A few dressed operators in place of all of T1 and T2: 8 electrons in 8 orbitals of triplet meta-xylylene

Triplet meta-xylylene (C₈H₈, SMILES [CH2]c1cccc([CH2])c1, with its heavy atoms numbered from the left). Bond lengths in Å: C2–C3, C5–C6 1.43; C6–C8, C2–C8 1.41; C1–H9 1.07. We keep 8 electrons in 8 localized ROHF/6-31G orbitals of the triplet, and freeze the other 48. Filled in the mean field: 1 = σ(C1–H9), 2 = π(C3–C2–C8), 3 = π(C5–C6–C8). Half filled: 4 = p(C1), 5 = p(C7). Empty: 6 = π*(C3–C2–C8), 7 = π*(C5–C6–C8), 8 = σ*(C1–H9).

H = Σ h_pq E_pq + ½ Σ (pq|rs)(E_pq E_rs − δ_qr E_ps), where E_pq = a_p†a_q + b_p†b_q, and a and b annihilate up and down electrons. Our bounds are for this finite model, defined by these rounded integrals, with h_pq = h_qp, (pq|rs) = (qp|rs) = (rs|pq) and all others zero. Repulsion integrals under 15 were replaced by their mean field. All energies are in millihartree.
h11 = −2673, h22 = −2182, h33 = −1959, h44 = −2119, h55 = −1566, h66 = −1806, h77 = −1558, h88 = −1754, h18 = −149, h23 = −76, h24 = −167, h25 = 15, h26 = 86, h27 = −16, h34 = 54, h35 = 47, h36 = −16, h37 = 86, h45 = −1, h46 = −97, h47 = 44, h56 = 2, h57 = 112, h67 = 3
(11|11) = 693, (11|22) = 251, (11|33) = 140, (11|44) = 411, (11|55) = 118, (11|66) = 266, (11|77) = 142, (11|88) = 646, (22|22) = 376, (22|33) = 231, (22|44) = 291, (22|55) = 176, (22|66) = 395, (22|77) = 235, (22|88) = 251, (33|33) = 376, (33|44) = 176, (33|55) = 291, (33|66) = 235, (33|77) = 395, (33|88) = 139, (44|44) = 419, (44|55) = 140, (44|66) = 304, (44|77) = 179, (44|88) = 406, (55|55) = 419, (55|66) = 179, (55|77) = 304, (55|88) = 117, (66|66) = 437, (66|77) = 242, (66|88) = 267, (77|77) = 437, (77|88) = 141, (88|88) = 651
(14|14) = 34, (18|18) = 158, (23|23) = 21, (24|24) = 50, (26|26) = 87, (27|27) = 21, (35|35) = 50, (36|36) = 21, (37|37) = 87, (46|46) = 49, (48|48) = 21, (57|57) = 49, (67|67) = 22
(11|24) = 91, (11|34) = −20, (11|35) = −16, (11|46) = 96, (11|47) = −21, (11|57) = −16, (22|18) = 37, (22|23) = 16, (22|26) = −74, (22|27) = 16, (22|35) = −39, (22|37) = 15, (22|57) = −37, (22|67) = 16, (33|23) = 16, (33|24) = −39, (33|26) = 15, (33|36) = 16, (33|37) = −74, (33|46) = −37, (33|67) = 16, (44|18) = 87, (44|24) = 78, (44|34) = −17, (44|35) = −25, (44|46) = 78, (44|47) = −18, (44|57) = −24, (55|24) = −25, (55|25) = −17, (55|35) = 78, (55|46) = −24, (55|56) = −18, (55|57) = 78, (66|18) = 44, (66|23) = 17, (66|26) = −88, (66|27) = 17, (66|34) = −16, (66|35) = −41, (66|36) = 16, (66|37) = 17, (66|47) = −16, (66|57) = −39, (66|67) = 18, (77|23) = 17, (77|24) = −41, (77|25) = −16, (77|26) = 17, (77|27) = 16, (77|36) = 17, (77|37) = −88, (77|46) = −39, (77|56) = −16, (77|67) = 18, (88|24) = 89, (88|34) = −19, (88|35) = −16, (88|46) = 94, (88|47) = −21, (88|57) = −16
(14|16) = 15, (14|48) = 23, (18|24) = 28, (18|46) = 30, (23|25) = −15, (23|27) = 20, (23|34) = −15, (23|36) = 20, (23|67) = 19, (24|46) = 46, (25|27) = −15, (27|36) = 19, (27|47) = −15, (27|67) = 20, (34|36) = −15, (35|57) = 46, (36|56) = −15, (36|67) = 20, (47|67) = −15, (56|67) = −15

Can we bound the energy E of the lowest triplet to within 5 with a few well-chosen sums of cubic operators? The variational 2-RDM (two-electron reduced density matrix) lower bound, or bootstrap, is a semidefinite program. Its unknowns are the one- and two-body moments (expectation values), and it minimizes ⟨H⟩ under conditions that the true state meets. The moments that it finds, the minimizer, need not be those of any state. They can be taken real, and averaged over spin rotations and the changes of orbitals' signs that leave H unchanged. For an open shell, averaging over rotations makes the program smaller but the bound weaker. We start with the sum rules ⟨N⟩ = 8, ⟨E_pq N⟩ = 8⟨E_pq⟩ and ⟨S²⟩ = 2, and with ⟨O†O⟩ ≥ 0 for every O that removes two electrons (the P condition), adds two (Q) or moves one (G). The three-index conditions T1 and T2 are large, so we impose them only on a few chosen operators, such as eigenvectors of their matrices at the current minimizer. Each can give a separate inequality, or a row of a small matrix, which covers their combinations too. At each step we try further conditions, shortlist them by their results, and from that list keep the cheapest that meets the target, or else the cheapest that gains at least nine tenths as much as the best.

For orbital 1, say, α1 = a1†a1, β1 = b1†b1, α1′ = 1 − α1, n1 = E11, m1 = 2 − n1, q1 = n1 − 1, S1 is its spin, and z1, s1 and d1 project on zero, single and double occupation. A configuration lists the number of electrons in each orbital. The upper bound comes from a truncated configuration-interaction (CI) trial state, here CISD (up to two electrons moved from 22211000), at −10541.97. Its main configurations, with their weights rounded down, are 22211000 92.8%, 22111010 1.8%, 21211100 1.7%, 22011020 0.93%, 20211200 0.92%, 02211002 0.67%. We build several such states with the help of full CI, which is affordable here, and pick one with a small error. Full CI also guides the search, by showing how much is left to gain. Numbers are computed in floating point unless they are called proved. Proved bounds are rounded outwards. Unproved energies and gains can be off by 1 in their last digit, as we round them so that they add up. Working uses the printed numbers, an expectation value given without working uses the unrounded moments, and a 0 may be a small number rounded.

Step 1. P, Q and G give −10560.04, which leaves a gap of 18.07. We show a few of the moments, rounded, in units of 10⁻³. We mostly pick ones that differ a lot from the trial state's, or that a test below depends on.
moment | meaning | trial state | minimizer
m2n6 | holes in π(C3–C2–C8) times electrons in π*(C3–C2–C8) | 57 | 105
m3n6 | holes in π(C5–C6–C8) times electrons in π*(C3–C2–C8) | 5 | 40
m3n7 | holes in π(C5–C6–C8) times electrons in π*(C5–C6–C8) | 59 | 106
S1·S5 | spin correlation of σ(C1–H9) and p(C7) | 0 | 5
S5·S8 | spin correlation of p(C7) and σ*(C1–H9) | 0 | 5
E62² | a pair from π(C3–C2–C8) to π*(C3–C2–C8) | −185 | −259
E73² | a pair from π(C5–C6–C8) to π*(C5–C6–C8) | −186 | −257
Against the trial state, the minimizer changes the terms of H that move no electrons by +29.0. Among the others, it saves most on moving a pair from π(C3–C2–C8) to π*(C3–C2–C8) (−6.5), then a pair from π(C5–C6–C8) to π*(C5–C6–C8) (−6.2), then an electron from π(C5–C6–C8) to π*(C5–C6–C8) (−4.9).

Erdahl's T1 condition is ⟨O†O + OO†⟩ ≥ 0 for any sum O of products of three annihilators. The three-body terms cancel. T2 is like T1, but for products of a creator followed by two annihilators.
We count one eigenvector for each spin multiplet, and mark the quartets with a star. T1's lowest eigenvalues are −15, −14, −12, −11, −9.9, −8.8, −8.1, −7.9, −7.2*, −6.9, −6.8*, −6.6, −6.3, −5.7. T2's lowest eigenvalues are −23, −23, −19, −18, −18, −17, −16, −16, −15, −15, −14, −14, −13, −13.

To find the numbered tests, we scan thousands of simple three-index inequalities at the minimizer, and pick a few that it breaks, favouring short ones with a large estimated gain.

T2′ extends T2 by letting each of its two squares add its own single annihilators, on any of the same orbitals, to O.
(1) This tests the spins and occupations of σ(C1–H9), p(C7) and σ*(C1–H9) with the T2′ operators u = E85a8 and v = a1E15, writing (u,v) for ⟨u†v + vu†⟩.
(u,u) = ⟨n8 − d8 − 2 S5·S8⟩ = 22 − 10 − 2(5) = 2
(v,v) = ⟨m1 − z1 − 2 S1·S5⟩ = 22 − 11 − 2(5) = 1
(u,v) = ⟨−¼ m1n8 + S1·S8⟩ = −¼(43) + 0 = −10.75
For O = u + v, (O,O) = 2 + 1 + 2(−10.75) = −18.5, which is impossible. The trial state gives 2.

Three sets in braces give the orbitals for each of O's three factors. Eigenvectors halfway to the trial state are taken at the mean of its moments and the minimizer's.
A condition's cost is its number of Lagrange multipliers: one for an equation or inequality, and r(r + 1)/2 for each spin block with r rows, which makes 6304 for P, Q and G. Its gain is the rise in the bound when we add it and solve again.
To search for good orbitals for a type of condition, we estimate the gains of many choices, solve with up to three of the most promising, and list the best. Other candidates may just take the orbitals of a numbered test. In all we solve with 12 conditions, and list 11.
condition | cost | gain
lowest T1 eigenvector | 1 | 1.49
lowest T2 eigenvector | 1 | 1.02
(1) alone | 1 | 0.36
12 lowest T1 eigenvectors as separate inequalities | 12 | 2.71
12 lowest T2 eigenvectors as separate inequalities | 12 | 2.93
24 lowest T1 eigenvectors as separate inequalities | 24 | 2.96
12 lowest T1 eigenvectors as one matrix | 58 | 4.10
12 lowest T2 eigenvectors halfway to the trial state as one matrix | 58 | 4.62
12 lowest T2 eigenvectors as one matrix | 78 | 3.87
T1 on {3,7}{6,7}{2,3,4} | 218 | 1.76
T2′ on the commutators [H, a_p] | 300 | 0.00
We keep the 12 lowest T2 eigenvectors halfway to the trial state as one matrix, and the gap falls to 13.45.

Step 2. The unit is now 10⁻⁴.
moment | meaning | trial state | minimizer
d8 | σ*(C1–H9) doubly occupied | 67 | 105
m3n6 | holes in π(C5–C6–C8) times electrons in π*(C3–C2–C8) | 48 | 380
n6n7 | electrons in π*(C3–C2–C8) times electrons in π*(C5–C6–C8) | 33 | 367
S5·S8 | spin correlation of p(C7) and σ*(C1–H9) | 2 | 48
E62² | a pair from π(C3–C2–C8) to π*(C3–C2–C8) | −1849 | −2391

T1's lowest eigenvalues are −95, −78, −71, −70, −62, −61, −57, −53, −49, −46, −41, −40, −37, −35. T2's lowest eigenvalues are −123, −121, −113, −111, −110, −105, −99, −96, −96, −93, −90, −85, −82, −81.

(2) This tests the spins and occupations of p(C7) and σ*(C1–H9) with the T2 operators u = E85a8 and v = n8a5.
(u,u) = ⟨n8 − d8 − 2 S5·S8⟩ = 215 − 105 − 2(48) = 14
(v,v) = ⟨n8 + 2 d8⟩ = 215 + 2(105) = 425
(u,v) = ⟨−½ n8 − d8⟩ = −½(215) − 105 = −212.5
For O = 2u + v, (O,O) = 4(14) + 425 + 4(−212.5) = −369, which is impossible. The trial state gives 53.

condition | cost | gain
lowest T1 eigenvector | 1 | 0.24
(2) alone | 1 | 0.13
12 lowest T1 eigenvectors as separate inequalities | 12 | 1.29
12 lowest T2 eigenvectors as separate inequalities | 12 | 0.85
12 lowest T1 eigenvectors as one matrix | 78 | 2.01
12 lowest T1 eigenvectors halfway to the trial state as one matrix | 78 | 2.22
12 lowest T2 eigenvectors as one matrix | 78 | 1.42
T1 on {1,8}{1,8}{2,4,5,6} | 146 | 1.72
12 lowest T2 eigenvectors in one matrix with those kept | 256 | 1.82
24 lowest T2 eigenvectors as one matrix | 300 | 2.90
We keep the 24 lowest T2 eigenvectors as one matrix, and the gap falls to 10.55.

Step 3.
moment | meaning | trial state | minimizer
m2 | holes in π(C3–C2–C8) | 417 | 602
z1 | σ(C1–H9) empty | 69 | 92
m1m3 | holes in σ(C1–H9) times holes in π(C5–C6–C8) | 0 | 219
E62² | a pair from π(C3–C2–C8) to π*(C3–C2–C8) | −1849 | −2285
E41E84 | electrons from σ(C1–H9) to p(C1) and from p(C1) to σ*(C1–H9) | −466 | −763

T1's lowest eigenvalues are −52, −49, −42, −39, −37, −35, −34, −32, −31, −29, −27, −25, −24, −22. T2's lowest eigenvalues are −71, −71, −63, −63, −61, −60, −57, −55, −53, −51, −51, −49, −49, −48.

(3) This tests the amplitude for moving an electron from σ(C1–H9) to σ*(C1–H9) with the T2 operators u = b1†a1a8 and v = b4†a1a4.
(u,u) = ⟨α1β1′α8 + α1′β1α8′⟩ = ⟨½ m1 − z1 + ⅔ S1·S8⟩ = ½(194) − 92 + ⅔(−5) ≈ 1.7
(v,v) = ⟨α1α4β4′ + α1′α4′β4⟩ = ⟨½ s4 + ⅔ S1·S4⟩ = ½(9915) + ⅔(−19) ≈ 4945
(u,v) = ⟨−a8†b4†b1a4⟩ = ⟨−⅙ E81 − ⅙ E81q4 − ⅓ E41E84⟩ = −⅙(−32) − ⅙(−40) − ⅓(−763) ≈ 266
For O = 20u − v, (O,O) = 400(1.7) + 4945 − 40(266) = −5015, which is impossible. The trial state gives 2223. Mixing in 5015/7238 ≈ 69% of the trial state would repair it, so alone it can close at most that much of the gap.

We solve with 11 conditions, and list 10.
condition | cost | gain
(3) alone | 1 | 0.21
12 lowest T1 eigenvectors as separate inequalities | 12 | 0.39
12 lowest T2 eigenvectors as separate inequalities | 12 | 0.35
24 lowest T1 eigenvectors as separate inequalities | 24 | 0.47
T2 on {1,8}†{4}{1,8} | 46 | 0.75
12 lowest T1 eigenvectors as one matrix | 78 | 0.68
12 lowest T1 eigenvectors halfway to the trial state as one matrix | 78 | 0.82
12 lowest T2 eigenvectors as one matrix | 78 | 0.45
24 lowest T2 eigenvectors as one matrix | 300 | 0.68
12 lowest T2 eigenvectors in one matrix with those kept | 1084 | 1.28
We keep the 12 lowest T2 eigenvectors in one matrix with those kept, and the gap falls to 9.27.

Step 4.
moment | meaning | trial state | minimizer
m3 | holes in π(C5–C6–C8) | 422 | 580
n7 | electrons in π*(C5–C6–C8) | 419 | 572
m1n8 | holes in σ(C1–H9) times electrons in σ*(C1–H9) | 293 | 351
E73 | an electron from π(C5–C6–C8) to π*(C5–C6–C8) | −33 | −39
E84E68 | electrons from p(C1) to σ*(C1–H9) and from σ*(C1–H9) to π*(C3–C2–C8) | 8 | 65
Against the trial state, the minimizer changes the terms of H that move no electrons by +17.3. Among the others, it saves most on moving an electron from π(C5–C6–C8) to π*(C5–C6–C8) (−3.6), then a pair from π(C3–C2–C8) to π*(C3–C2–C8) (−3.5), then a pair from π(C5–C6–C8) to π*(C5–C6–C8) (−3.2).

T1's lowest eigenvalues are −26, −23, −22, −20, −19, −18, −16, −15, −15, −13, −13, −12, −11, −11*. T2's lowest eigenvalues are −42, −37, −37, −32, −29, −28, −27, −26, −25, −25, −24, −23, −23, −22. The lowest eigenvector of T2 begins 0.44 b6†b8b1 + 0.39 a6†a8b1 − 0.38 a4†a8b1 − 0.37 b4†b8b1 + 0.27 a1†a3b1. These terms carry 70% of its weight, and on their own give ⟨O†O + OO†⟩ = −14.

(4) This tests the amplitude for moving an electron from p(C1) to π*(C3–C2–C8) with the T2 operators u = b4†a1b8, v = a6†a1a8 and w = b1†a1b3.
(u,u) = ⟨α1β4′β8 + α1′β4β8′⟩ = ⟨¼ m1 + ¼ n8 + ¼ m1q4 − ¼ m1n8 − ¼ q4n8 + ⅓ S1·S4 − ⅓ S1·S8 − ⅓ S4·S8⟩ = ¼(187) + ¼(183) + ¼(18) − ¼(351) − ¼(16) + ⅓(−11) − ⅓(−8) − ⅓(−11) ≈ 7.9
(v,v) = ⟨α1α6′α8 + α1′α6α8′⟩ = ⟨½ n8 + ¼ m1n6 − ¼ m1n8 − ¼ n6n8 − ⅓ S1·S6 + ⅓ S1·S8 − ⅓ S6·S8⟩ = ½(183) + ¼(90) − ¼(351) − ¼(87) − ⅓(−1) + ⅓(−8) − ⅓(9) ≈ −0.8, which is already impossible
(w,w) = ⟨α1β1′β3 + α1′β1β3′⟩ = ⟨½ m1 − z1 − ⅔ S1·S3⟩ = ½(187) − 90 − ⅔(2) ≈ 2.2
(u,v) = ⟨a6†b8†b4a8⟩ = ⟨⅙ E64n8 + ⅓ E84E68⟩ = ⅙(−62) + ⅓(65) ≈ 11.3
(u,w) = ⟨b1†b8†b4b3⟩ = ⟨⅙ E13E84 − ⅙ E83E14⟩ = ⅙(26) − ⅙(−19) = 7.5
(v,w) = ⟨a8†b1†b3a6⟩ = ⟨⅓ E13E86 + ⅙ E83E16⟩ = ⅓(−21) + ⅙(11) ≈ −5.2
For O = 2u − 2v − w, (O,O) = 4(7.9) + 4(−0.8) + 2.2 − 8(11.3) − 4(7.5) + 4(−5.2) ≈ −111, which is impossible. The trial state gives 46.

We solve with 11 conditions, and list 10.
condition | cost | gain
lowest T1 eigenvector | 1 | 0.12
(4) with any coefficients | 6 | 0.05
12 lowest T1 eigenvectors as separate inequalities | 12 | 0.45
12 lowest T2 eigenvectors as separate inequalities | 12 | 0.43
T2 on {1,8}†{4}{1,8} | 46 | 0.57
12 lowest T1 eigenvectors halfway to the trial state as one matrix | 67 | 0.72
12 lowest T1 eigenvectors as one matrix | 78 | 0.57
12 lowest T2 eigenvectors as one matrix | 78 | 0.58
24 lowest T2 eigenvectors as one matrix | 256 | 0.93
12 lowest T2 eigenvectors in one matrix with those kept | 1714 | 1.02
We keep the 24 lowest T2 eigenvectors as one matrix, and the gap falls to 8.34.

Step 5.
moment | meaning | trial state | minimizer
d8 | σ*(C1–H9) doubly occupied | 67 | 81
m2 | holes in π(C3–C2–C8) | 417 | 575
m3 | holes in π(C5–C6–C8) | 422 | 579
E62 | an electron from π(C3–C2–C8) to π*(C3–C2–C8) | −34 | −66
E41E84 | electrons from σ(C1–H9) to p(C1) and from p(C1) to σ*(C1–H9) | −466 | −544

T1's lowest eigenvalues are −20, −19, −17, −16, −15, −14, −13, −12, −12, −11, −9.8, −9.7, −8.9, −7.6. T2's lowest eigenvalues are −48, −39, −27, −26, −23, −23, −22, −21, −21, −20, −19, −18, −18, −18. The lowest eigenvector of T2 begins 0.52 b8†b8b1 + 0.47 a8†a8b1 + 0.35 a1†b1a1 + 0.23 a5†a4b1 + 0.23 b5†b4b1. These terms carry 72% of its weight, and on their own give ⟨O†O + OO†⟩ = 1283, so the small terms are what makes it negative.

(5) This tests the amplitude for moving an electron from σ(C1–H9) to σ*(C1–H9) with the T2 operators u = b8†a1a8 and v = b4†a4a8.
(u,u) = ⟨α1α8β8′ + α1′α8′β8⟩ = ⟨½ n8 − d8 + ⅔ S1·S8⟩ = ½(178) − 81 + ⅔(−7) ≈ 3.3
(v,v) = ⟨α4β4′α8 + α4′β4α8′⟩ = ⟨½ s4 + ⅔ S4·S8⟩ = ½(9935) + ⅔(−6) = 4963.5
(u,v) = ⟨−a4†b8†b4a1⟩ = ⟨−⅙ E81 − ⅙ E81q4 − ⅓ E41E84⟩ = −⅙(−31) − ⅙(−30) − ⅓(−544) = 191.5
For O = 20u − v, (O,O) = 400(3.3) + 4963.5 − 40(191.5) = −1376.5, which is impossible. The trial state gives 2223.

We solve with 11 conditions, and list 10.
condition | cost | gain
(5) with any coefficients | 3 | 0.03
12 lowest T1 eigenvectors as separate inequalities | 12 | 0.31
12 lowest T2 eigenvectors as separate inequalities | 12 | 0.33
24 lowest T2 eigenvectors as separate inequalities | 24 | 0.40
12 lowest T1 eigenvectors halfway to the trial state as one matrix | 67 | 0.66
12 lowest T1 eigenvectors as one matrix | 78 | 0.45
12 lowest T2 eigenvectors as one matrix | 78 | 0.42
T1 on {1,8}{4,8}{1,6,8} | 101 | 0.37
24 lowest T1 eigenvectors as one matrix | 256 | 0.82
12 lowest T2 eigenvectors in one matrix with those kept | 3250 | 1.36
We keep the 12 lowest T2 eigenvectors in one matrix with those kept, and the gap falls to 6.98.

Step 6.
moment | meaning | trial state | minimizer
m2 | holes in π(C3–C2–C8) | 417 | 546
m3 | holes in π(C5–C6–C8) | 422 | 547
m1n8 | holes in σ(C1–H9) times electrons in σ*(C1–H9) | 293 | 343
S4·S8 | spin correlation of p(C1) and σ*(C1–H9) | −7 | −19
E73 | an electron from π(C5–C6–C8) to π*(C5–C6–C8) | −33 | −43

T1's lowest eigenvalues are −15, −14, −12*, −10, −9.1, −9.0, −7.7, −6.7, −6.5, −5.4, −4.1, −3.6, −3.5, −2.7. T2's lowest eigenvalues are −15, −14*, −14, −14, −13, −12, −11*, −11, −11, −10, −10, −10, −9.4, −8.8. The lowest eigenvector of T1 begins 0.43 b7a4b3 − 0.29 b6a5b2 − 0.27 b6b3a2 − 0.25 a7b4b3 + 0.23 b6b5a2. These terms carry 46% of its weight, and on their own give ⟨O†O + OO†⟩ = 18.

(6) This tests the spins and occupations of σ(C1–H9), p(C1) and σ*(C1–H9) with the T1 operators u = a1a4b8, v = a1b4a8 and w = b1a4a8.
(u,u) = ⟨α1α4β8 + α1′α4′β8′⟩ = ⟨¼ m1 + ¼ n8 − ¼ m1q4 − ¼ m1n8 + ¼ q4n8 + ⅓ S1·S4 − ⅓ S1·S8 − ⅓ S4·S8⟩ = 6
(v,v) = ⟨α1β4α8 + α1′β4′α8′⟩ = ⟨¼ m1 + ¼ n8 − ¼ m1q4 − ¼ m1n8 + ¼ q4n8 − ⅓ S1·S4 + ⅓ S1·S8 − ⅓ S4·S8⟩ = 13
(w,w) = ⟨β1α4α8 + β1′α4′α8′⟩ = ⟨¼ m1 + ¼ n8 − ¼ m1q4 − ¼ m1n8 + ¼ q4n8 − ⅓ S1·S4 − ⅓ S1·S8 + ⅓ S4·S8⟩ = 4
(u,v) = ⟨−a4†b8†b4a8⟩ = ⟨⅔ S4·S8⟩ = −12
(u,w) = ⟨−a1†b8†b1a8⟩ = ⟨⅔ S1·S8⟩ = −4
(v,w) = ⟨−a1†b4†b1a4⟩ = ⟨⅔ S1·S4⟩ = −11
For O = u + v + w, (O,O) = 6 + 13 + 4 + 2(−12) + 2(−4) + 2(−11) = −31, which is impossible. The trial state gives 0.1.

We solve with 11 conditions, and list 10.
condition | cost | gain
T1 on {1}{4}{8} | 4 | 0.26
12 lowest T1 eigenvectors as separate inequalities | 12 | 0.51
12 lowest T2 eigenvectors as separate inequalities | 12 | 0.49
24 lowest T2 eigenvectors as separate inequalities | 24 | 0.49
T2 on {1,8}†{4}{1,8} | 46 | 0.35
11 lowest T1 eigenvectors halfway to the trial state as one matrix | 56 | 0.67
12 lowest T2 eigenvectors as one matrix | 58 | 0.60
12 lowest T1 eigenvectors as one matrix | 67 | 0.58
20 lowest T1 eigenvectors as one matrix | 191 | 0.64
12 lowest T2 eigenvectors in one matrix with those kept | 4116 | 1.01
We keep the 12 lowest T2 eigenvectors in one matrix with those kept, and the gap falls to 5.97.

We stop here, at our limit of six steps.

These six additions cost 9064, and fall short of the target. Leaving out each addition in turn would lose 0.00, 0.00, 0.00, 0.00, 0.00 and 1.01. For comparison, P, Q and G would leave 6.73 with all of T1 at a cost of 15792, or 2.98 with all of T2′ at a cost of 164856.

For the member of the multiplet with Sz = S, which S₊ annihilates, instead of the average over rotations, P, Q and G alone would cost 18200 and leave an energy gap of 7.64.

For the conditions that we kept, the Lagrange multipliers write H as a constant plus terms with nonnegative expectation values (a sum-of-squares certificate, too long to print). Rounding them and the trial state, checking in exact arithmetic and rounding the result outwards proves −10547.95 ≤ E ≤ −10541.97.
Evaluating the certificate in the trial state shows where the remaining gap is, rounded so as to add up: 0.67 in P, 0.58 in Q, 1.81 in G, 0.22 in step 5's addition and 2.69 in step 6's addition. The other conditions have under 0.01 each. Full CI gives −10544.37, so 2.40 of the gap is the trial state's own error.